Proving Temple's hypothesis for ¹A₁g, ³A₁g and ³T₁u in LiH₆⁷⁺ (centred octahedron, R = 3 bohr)

Two electrons move in the continuum around fixed nuclei: H(1) and H(2) are the poles of a regular octahedron and H(3), H(4), H(5) and H(6) go round its equator, all at a distance R from Li at its centre, where R = 3. In atomic units Ĥ = h₁ + h₂ + 1/r₁₂, with h = −∇²/2 − 3/r_Li − 1/r_H(1) − 1/r_H(2) − 1/r_H(3) − 1/r_H(4) − 1/r_H(5) − 1/r_H(6). Energies omit the nuclear repulsion, 6·3/3 + 12·1/4.243 + 3·1/6 ≈ 9.328. The point group is Oh, with Li at (0, 0, 0) and H(1) at (0, 3.00, 0) and the others placed by symmetry. In each of the sectors ¹A₁g (totally symmetric), ³A₁g and ³T₁u (transforming like z), the levels are E₀ ≤ E₁ ≤ …, with each multiplet counted once. How much repulsion must a bound on E₁ keep for Temple's inequality to bound E₀?

Bounds are rounded outwards (lower ones and ρ down, upper ones up). Gaps and widths come from the printed numbers, and the gaps are rounded up.

For a normalized ψ of K symmetrized correlated Gaussians, λ = ⟨Ĥ⟩ is an upper bound and r = (Ĥ − λ)ψ is the residual. If λ < ρ ≤ E₁, then (Ĥ − E₀)(Ĥ − ρ) ≥ 0, which gives Temple's E₀ ≥ λ − ‖r‖²/(ρ − λ). Even with half its kinetic energy, h is certified to stay above −15. So with T the electrons' kinetic energy and any s > 0, Ĥ + c ≥ (T + s)/2 for c = 30 + s/2. Dividing the product by Ĥ + c discounts the residual's short wavelengths, and gives the weighted bound E₀ ≥ λ − μ(ρ + c)/(ρ − λ) for a certified μ ≥ 2⟨r|(T + s)⁻¹|r⟩. Both norms are rounded up far enough to cover the rounding of λ.

The states of h below −2.15 are counted by the eigenvalues above 1 of its Birman–Schwinger kernel. Expanding that in 1428 Sturmians, with a bound on the rest, shows that eigenvalue number 15 is at most 0.951, so there are only 14: 3×a₁g + 2×t₁u + eg + t₂g. Gaussian orbitals |i⟩ approximate those, and 2×t₁u + 2×a₁g + eg more, marked °, allow for correlation. Bounds on their residuals prove h ≥ Σ eᵢ|i⟩⟨i| − 2.15(1 − P), where P projects on all 24. These are the main ones used below, with their radius about the centre of charge, their mean inverse distance from each kind of centre (which shows where they sit) and their e:

orbital | √⟨r²⟩ | ⟨1/r_Li⟩ | ⟨1/r_H(1)⟩ | e
1a₁g | 0.577 | 3.00 | 0.33 | −6.501
2a₁g | 2.11 | 0.75 | 0.34 | −3.134
1t₁u | 1.82 | 0.75 | 0.34 | −3.133
2t₁u | 2.9 | 0.50 | 0.38 | −2.389
3a₁g | 3.1 | 0.58 | 0.36 | −2.260
4a₁g° | 3.2 | 0.36 | 0.50 | −1.527
5a₁g° | 2.0 | 2.63 | 0.32 | −0.759

Without repulsion a configuration has its bare energy, the sum of its e. A state with an electron outside P is only known to lie above −6.501 − 2.15 = −8.651, a ceiling on every bound from these orbitals. Bazley's projection restores part of the repulsion: by Cauchy–Schwarz, 1/r₁₂ is at least the operator that is (Q r₁₂ Q)⁻¹ on a set Q of configurations and 0 elsewhere, so that replacement lowers every level. A bound is set either by an eigenvalue of the matrix inside Q or by something left outside. Q starts from the lowest two configurations. Each later step adds the lowest one outside if that holds the bound down, and otherwise the one that gains most at that step. The first few give a certificate: with their bare energies D on a diagonal and a rounded matrix M ≥ Q r₁₂ Q, completing squares in D + M⁻¹ − x leaves as many negative ones as there are eigenvalues below x. That is done with the exact M⁻¹ and shown rounded, without terms under 0.0005, and rounding M and x can leave it a little below the table's row for the same configurations. The conclusions use each table's last row, and not these short certificates. Each table also shows how far below λ the two bounds on E₀ fall with that ρ, rounded up.

¹A₁g has 5·6/2 (a₁g⊗a₁g) + 4·5/2 (t₁u⊗t₁u) + 2·3/2 (eg⊗eg) + 1·2/2 (t₂g⊗t₂g) = 29 configurations. With K = 32 (60 s), λ = −11.279964, ‖r‖² = 1.39, s = 10, c = 35 and μ = 5.41×10⁻⁵.

added to Q | its bare energy | ρ set by | ρ | ρ − λ | Temple gap | weighted gap
nothing |  | 1a₁g 2a₁g | −9.635 | 1.644964 | 0.846 | 0.000835
(1a₁g)² | −6.501 − 6.501 = −13.002 | 1a₁g 2a₁g | −9.635 | 1.644964 | 0.846 | 0.000835
1a₁g 2a₁g | −6.501 − 3.134 = −9.635 | Q's matrix | −9.117 | 2.162964 | 0.643 | 0.000648
1a₁g 3a₁g | −6.501 − 2.260 = −8.761 | Q's matrix | −9.093 | 2.186964 | 0.636 | 0.000641
1a₁g 5a₁g° | −6.501 − 0.759 = −7.260 | Q's matrix | −9.069 | 2.210964 | 0.629 | 0.000635
(1t₁u)² | −3.133 − 3.133 = −6.266 | Q's matrix | −9.063 | 2.216964 | 0.627 | 0.000633
1a₁g 4a₁g° | −6.501 − 1.527 = −8.028 | Q's matrix | −9.060 | 2.219964 | 0.627 | 0.000633
all 29 |  | Q's matrix | −9.050 | 2.229964 | 0.624 | 0.000630

Dropping the repulsion already gives ρ > λ. For the first three, with x = −9.094:

rows of M | rows of M⁻¹, to four decimals | diagonal of D + M⁻¹ − x
0.730  −0.213  −0.135 | 1.4448  0.1874  0.1097 | −2.4632
−0.213  2.027  −0.657 | 0.1874  0.5567  0.1349 | 0.0157
−0.135  −0.657  2.900 | 0.1097  0.1349  0.3805 | 0.7135

The quadratic form is about −2.463(v₁ − 0.076v₂ − 0.045v₃)² + 0.718(v₃ + 0.199v₂)² + 0.0014v₂². Outside Q nothing is below the ceiling at −8.651, so E₁ ≥ −9.094, against the table's −9.093.

³A₁g has 5·4/2 (a₁g⊗a₁g) + 4·3/2 (t₁u⊗t₁u) + 2·1/2 (eg⊗eg) = 17 configurations. With K = 32 (60 s), λ = −9.1058, ‖r‖² = 1.83, s = 10, c = 35 and μ = 0.000202.

added to Q | its bare energy | ρ set by | ρ | ρ − λ | Temple gap | weighted gap
nothing |  | 1a₁g 3a₁g | −8.761 | 0.3448 | 5.31 | 0.0154
1a₁g 2a₁g | −6.501 − 3.134 = −9.635 | 1a₁g 3a₁g | −8.761 | 0.3448 | 5.31 | 0.0154
1a₁g 3a₁g | −6.501 − 2.260 = −8.761 | ceiling | −8.651 | 0.4548 | 4.03 | 0.0118

Dropping the repulsion already gives ρ > λ. For the first two, with x = −8.379:

rows of M | rows of M⁻¹, to four decimals | diagonal of D + M⁻¹ − x
2.07  −0.64 | 0.5181  0.1132 | −0.7379
−0.64  2.93 | 0.1132  0.3660 | −0.0160

The quadratic form is about −0.738(v₁ − 0.153v₂)² + 0.0014v₂². Outside Q nothing is below the ceiling at −8.651, so E₁ ≥ −8.651.

³T₁u has 5·4 (a₁g⊗t₁u) + 4·2 (t₁u⊗eg) + 4·1 (t₁u⊗t₂g) = 32 configurations. With K = 64 (82 s), λ = −9.02847, ‖r‖² = 0.690, s = 10, c = 35 and μ = 4.53×10⁻⁵.

added to Q | its bare energy | ρ set by | ρ | ρ − λ | Temple gap | weighted gap
nothing |  | 1a₁g 2t₁u | −8.890 | 0.13847 | 4.99 | 0.00855
1a₁g 1t₁u | −6.501 − 3.133 = −9.634 | 1a₁g 2t₁u | −8.890 | 0.13847 | 4.99 | 0.00855
1a₁g 2t₁u | −6.501 − 2.389 = −8.890 | ceiling | −8.651 | 0.37747 | 1.83 | 0.00317

Dropping the repulsion already gives ρ > λ. For the first two, with x = −8.484:

rows of M | rows of M⁻¹, to four decimals | diagonal of D + M⁻¹ − x
1.795  −0.577 | 0.5964  0.1222 | −0.5536
−0.577  2.817 | 0.1222  0.3800 | −0.0260

The quadratic form is about −0.554(v₁ − 0.221v₂)² + 0.0010v₂². Outside Q nothing is below the ceiling at −8.651, so E₁ ≥ −8.651.

Below, E₀ is enclosed by λ and the smallest gap, except where Bazley's own bound on E₀ is better (−9.112 for ³A₁g). Separate Ritz calculations bound E₁ from above. The width of E₀'s enclosure is given relative to the ionization energy (the ion's ground energy, from a separate trial function, less this level's upper bound: −6.500 + 11.279 = 4.779 for ¹A₁g, −6.500 + 9.105 = 2.605 for ³A₁g, −6.500 + 9.028 = 2.528 for ³T₁u).

sector | leading configurations of E₀ → E₁ (uncertified) | E₀ | width | E₁ | E₁ − E₀
¹A₁g | (1a₁g)² (96%) → 1a₁g 2a₁g (87%) | [−11.280594, −11.279964] | 0.013% | [−9.05, −9.022] | [2.229, 2.259]
³A₁g | 1a₁g 2a₁g (96%) → not identified | [−9.112, −9.1058] | 0.24% | [−8.651, −8.301] | [0.454, 0.811]
³T₁u | 1a₁g 1t₁u (91%) → not identified | [−9.03164, −9.02847] | 0.13% | [−8.651, −8.404] | [0.377, 0.628]

The second Ritz value of ψ's Gaussians, −8.805 in ¹A₁g and −8.265 in ³A₁g, is above E₁ and would be a false ρ. The lowest triplet is ³A₁g, as the same methods give ³T₁u ≥ −9.03164, ³Eg ≥ −8.741 and at least −8.651 in every other sector.